A ferromagnet with one antiferromagnetic bond on a graph of six sites and seven bonds

For spins ½, Dᵢⱼ = 1/4 − Sᵢ·Sⱼ projects a pair on its singlet. Up to which K is the polarized state, of energy 0, a ground state?
  (a) H = D₁₂ + D₁₃ + D₃₅ + D₄₅ + D₄₆ + D₅₆ − K·D₂₄
  (b) H = D₁₂ + D₁₃ + D₂₄ + 3D₄₅ + D₄₆ + D₅₆ − K·D₃₅
  (c) H = D₁₂ + D₁₃ + 4D₂₄ + 4D₃₅ + 2D₄₆ + 2D₅₆ − K·D₄₅
  (d) H = D₁₂ + D₁₃ + 2D₂₄ + 2D₃₅ + 2D₄₅ + 2D₅₆ − K·D₄₆

Bounds are rounded outwards (lower ones down, upper ones up).

(a) By the octopus inequality of Caputo, Liggett and Richthammer, a star of positive couplings obeys Σᵢ JᵢDₖᵢ ≥ Σ JᵢJⱼDᵢⱼ/ΣJ, summed over the pairs of its ends, just as a star of conductances equals a mesh. Remove sites 1, 3, 6 and 5 in turn:
  D₁₂ + D₁₃ ≥ (1/2)D₂₃
  (1/2)D₂₃ + D₃₅ ≥ (1/3)D₂₅
  D₄₆ + D₅₆ ≥ (1/2)D₄₅, making (3/2)D₄₅
  (1/3)D₂₅ + (3/2)D₄₅ ≥ (3/11)D₂₄
So H ≥ (3/11 − K)D₂₄, whatever the number of flipped spins.

One flipped spin with amplitudes cᵢ has 2⟨ψ|Dᵢⱼ|ψ⟩ = (cᵢ − cⱼ)². Take the network's voltages, in reverse order: c₂ = 11, c₄ = 0,
  c₅ = (9c₄ + 2c₂)/11 = 2
  c₆ = (c₄ + c₅)/2 = 1
  c₃ = (2c₅ + c₂)/3 = 5
  c₁ = (c₂ + c₃)/2 = 8
Then 2⟨ψ|H|ψ⟩ = 3² + 3² + 3² + 2² + 1² + 1² − 11²K = 33 − 121K. The threshold is exactly K = 3/11 ≈ 0.2727.

Subtracting the mean of c leaves this unchanged, and makes the squared norm 215 − 27²/6 = 187/2. At K = 1, then, the ground-state energy is at least 3/11 − 1 = −8/11 ≥ −0.7273 and at most (33 − 121)/(2·(187/2)) = −8/17 ≤ −0.4705. Numerically (uncertified) it is −0.546.

(b) Remove sites 1, 2, 6 and 4 in turn:
  D₁₂ + D₁₃ ≥ (1/2)D₂₃
  (1/2)D₂₃ + D₂₄ ≥ (1/3)D₃₄
  D₄₆ + D₅₆ ≥ (1/2)D₄₅, making (7/2)D₄₅
  (1/3)D₃₄ + (7/2)D₄₅ ≥ (7/23)D₃₅
So H ≥ (7/23 − K)D₃₅.

The voltages are c₃ = 23, c₅ = 0,
  c₄ = (21c₅ + 2c₃)/23 = 2
  c₆ = (c₄ + c₅)/2 = 1
  c₂ = (2c₄ + c₃)/3 = 9
  c₁ = (c₂ + c₃)/2 = 16
Then 2⟨ψ|H|ψ⟩ = 7² + 7² + 7² + 3·2² + 1² + 1² − 23²K = 161 − 529K. The threshold is exactly K = 7/23 ≈ 0.3043.

The squared norm becomes 871 − 51²/6 = 875/2. At K = 1, then, the ground-state energy is at least 7/23 − 1 = −16/23 ≥ −0.6957 and at most (161 − 529)/(2·(875/2)) = −368/875 ≤ −0.4205. Numerically it is −0.476.

(c) Remove sites 1, 2, 3 and 6 in turn:
  D₁₂ + D₁₃ ≥ (1/2)D₂₃
  (1/2)D₂₃ + 4D₂₄ ≥ (4/9)D₃₄
  (4/9)D₃₄ + 4D₃₅ ≥ (2/5)D₄₅
  2D₄₆ + 2D₅₆ ≥ D₄₅, making (7/5)D₄₅
So H ≥ (7/5 − K)D₄₅.

The voltages are c₄ = 10, c₅ = 0,
  c₆ = (c₄ + c₅)/2 = 5
  c₃ = (9c₅ + c₄)/10 = 1
  c₂ = (8c₄ + c₃)/9 = 9
  c₁ = (c₂ + c₃)/2 = 5
Then 2⟨ψ|H|ψ⟩ = 4² + 4² + 4·1² + 4·1² + 2·5² + 2·5² − 10²K = 140 − 100K. The threshold is exactly K = 7/5 = 1.4.

The squared norm becomes 232 − 30²/6 = 82. At K = 2, then, the ground-state energy is at least 7/5 − 2 = −3/5 = −0.6 and at most (140 − 200)/(2·82) = −15/41 ≤ −0.3658. Numerically it is −0.386.

(d) Remove sites 1, 2, 3 and 5 in turn:
  D₁₂ + D₁₃ ≥ (1/2)D₂₃
  (1/2)D₂₃ + 2D₂₄ ≥ (2/5)D₃₄
  (2/5)D₃₄ + 2D₃₅ ≥ (1/3)D₄₅, making (7/3)D₄₅
  (7/3)D₄₅ + 2D₅₆ ≥ (14/13)D₄₆
So H ≥ (14/13 − K)D₄₆.

The voltages are c₄ = 13, c₆ = 0,
  c₅ = (7c₄ + 6c₆)/13 = 7
  c₃ = (5c₅ + c₄)/6 = 8
  c₂ = (4c₄ + c₃)/5 = 12
  c₁ = (c₂ + c₃)/2 = 10
Then 2⟨ψ|H|ψ⟩ = 2² + 2² + 2·1² + 2·1² + 2·6² + 2·7² − 13²K = 182 − 169K. The threshold is exactly K = 14/13 ≈ 1.0769.

The squared norm becomes 526 − 50²/6 = 328/3. At K = 2, then, the ground-state energy is at least 14/13 − 2 = −12/13 ≥ −0.9231 and at most (182 − 338)/(2·(328/3)) = −117/164 ≤ −0.7134. Numerically it is −0.781.